Quantum Max Cut on a graph with 6 vertices and 10 edges, with weights

On 6 qubits, hᵢⱼ = (1 − SWAPᵢⱼ)/2 projects on a singlet. Bound the top eigenvalue λ of Σ w hᵢⱼ over the 10 edges:
w = 2 on 1–4, 2–3, 2–5, 3–4, 3–6, 4–5
w = 1 on 1–2, 1–3, 4–6, 5–6

Bounds are rounded outwards (lower ones down, upper ones up). Percentages come from the printed bounds, and the share of λ that the matching achieves is rounded down.

Any state's score bounds λ from below. A maximum cut, {1,3,5} | {2,4,6}, misses 1–3, 4–6, and scores 14/2 as a product state. Singlets on the matching 1–4, 2–5, 3–6 leave 1/4 on the other edges, and score 6 + 10/4 = 8.5.

From above, a star of d edges has Σh ≤ (d+1)/2, so the positive parts of 2⟨h⟩ − 1 form a fractional matching. Its dual, yᵢ + yⱼ ≥ w with y = 2 on {2,4} and 1 on {3,6} (0 elsewhere), gives λ ≤ (16 + 6)/2 = 11.

Squares of Hermitian operators are nonnegative, and expand by h² = h and {hᵢⱼ, hᵢₖ} = (hᵢⱼ + hᵢₖ − hⱼₖ)/2. Images are under (1 6)(2 5)(3 4).
  (4 − 2h₁₂ − h₁₃ − 3h₁₄)² = 16 − 8h₁₂ − 4.5h₁₃ − 10.5h₁₄ − h₂₃ − 3h₂₄ − 1.5h₃₄, weight 21, 2 images
  (9 − 4(h₁₂ + h₂₃) − 6h₂₅)² = 81 − 36(h₁₂ + h₂₃) − 48h₂₅ − 8h₁₃ − 12(h₁₅ + h₃₅), weight 20, 2 images
  (7 − h₁₃ − 3h₂₃ − 2h₃₄ − 5h₃₆)² = 49 − 8h₁₃ − 21h₂₃ − 15h₃₄ − 30h₃₆ − 1.5h₁₂ − h₁₄ − 2.5h₁₆ − 3h₂₄ − 7.5h₂₆ − 5h₄₆, weight 22, 2 images
  (9 − h₁₃ − 4h₂₃ − 3h₃₄ − 6h₃₆)² = 81 − 10.5h₁₃ − 36h₂₃ − 28.5h₃₄ − 48h₃₆ − 2h₁₂ − 1.5h₁₄ − 3h₁₆ − 6h₂₄ − 12h₂₆ − 9h₄₆, weight 20, 2 images
  (3 − 2(h₁₃ + h₁₄ + h₃₄))² = 9 − 6(h₁₃ + h₁₄ + h₃₄), weight 5, 2 images
The weighted sum is ≥ 0, with constant 2×21×16 + 2×20×81 + 2×22×49 + 2×20×81 + 2×5×9 = 9398. Dropping non-edges, each coefficient of −h should reach 961w:
  1–2, 5–6: 21×8 + 20×36 + 22×1.5 + 20×2 = 961
  1–3, 4–6: 21×4.5 + 20×8 + 22×8 + 22×5 + 20×10.5 + 20×9 + 5×6 = 960.5, short by 0.5 each
  1–4, 3–6: 21×10.5 + 22×1 + 22×30 + 20×1.5 + 20×48 + 5×6 = 1922.5
  2–3, 4–5: 21×1 + 2×20×36 + 22×21 = 1923
  2–5: 2×20×48 = 1920, short by 2
  3–4: 2×21×1.5 + 2×22×15 + 2×20×28.5 + 2×5×6 = 1923
Since h ≤ 1, λ ≤ (9398 + 3)/961 < 9.7826.

Diagonalization certifies 9.56155 ≤ λ ≤ 9.56156. Measured from the lower end, the stars are 15% off and these squares 2.3%. At level k of a hierarchy, a semidefinite program finds the best sum of squares of degree-k polynomials in Paulis or swaps:
  Pauli level 1 (9 moments): λ ≤ 13.0001, 36% off
  swap level 1 (36 moments): λ ≤ 9.56217, 0.0065% off
  Pauli level 2 (36 moments): λ ≤ 9.56156, <0.001% off
  swap level 2 (47 moments, 0.2 s): λ ≤ 9.56156, <0.001% off

Total spin 3 scores 0. For each lower total spin S, the top eigenvalue, and its bound from swap level 1 with ⟨hS²⟩ = S(S+1)⟨h⟩ imposed:
  S = 2, irrep [5,1], dimension 6 − 1 = 5: x/2 ≈ 5.264, where x³ − 20x² + 121x − 224 = 0; bound 5.264
  S = 1, irrep [4,2], dimension 15 − 6 = 9: 8.441; bound 8.451
  S = 0, irrep [3,3], dimension 20 − 15 = 5: x/2 ≈ 9.562, where x² − 30x + 208 = 0; bound 9.562
Only S = 0 has a bound reaching λ.

By the printed squares alone, the matching achieves 8.5/9.7826 ≥ 86.8% of λ.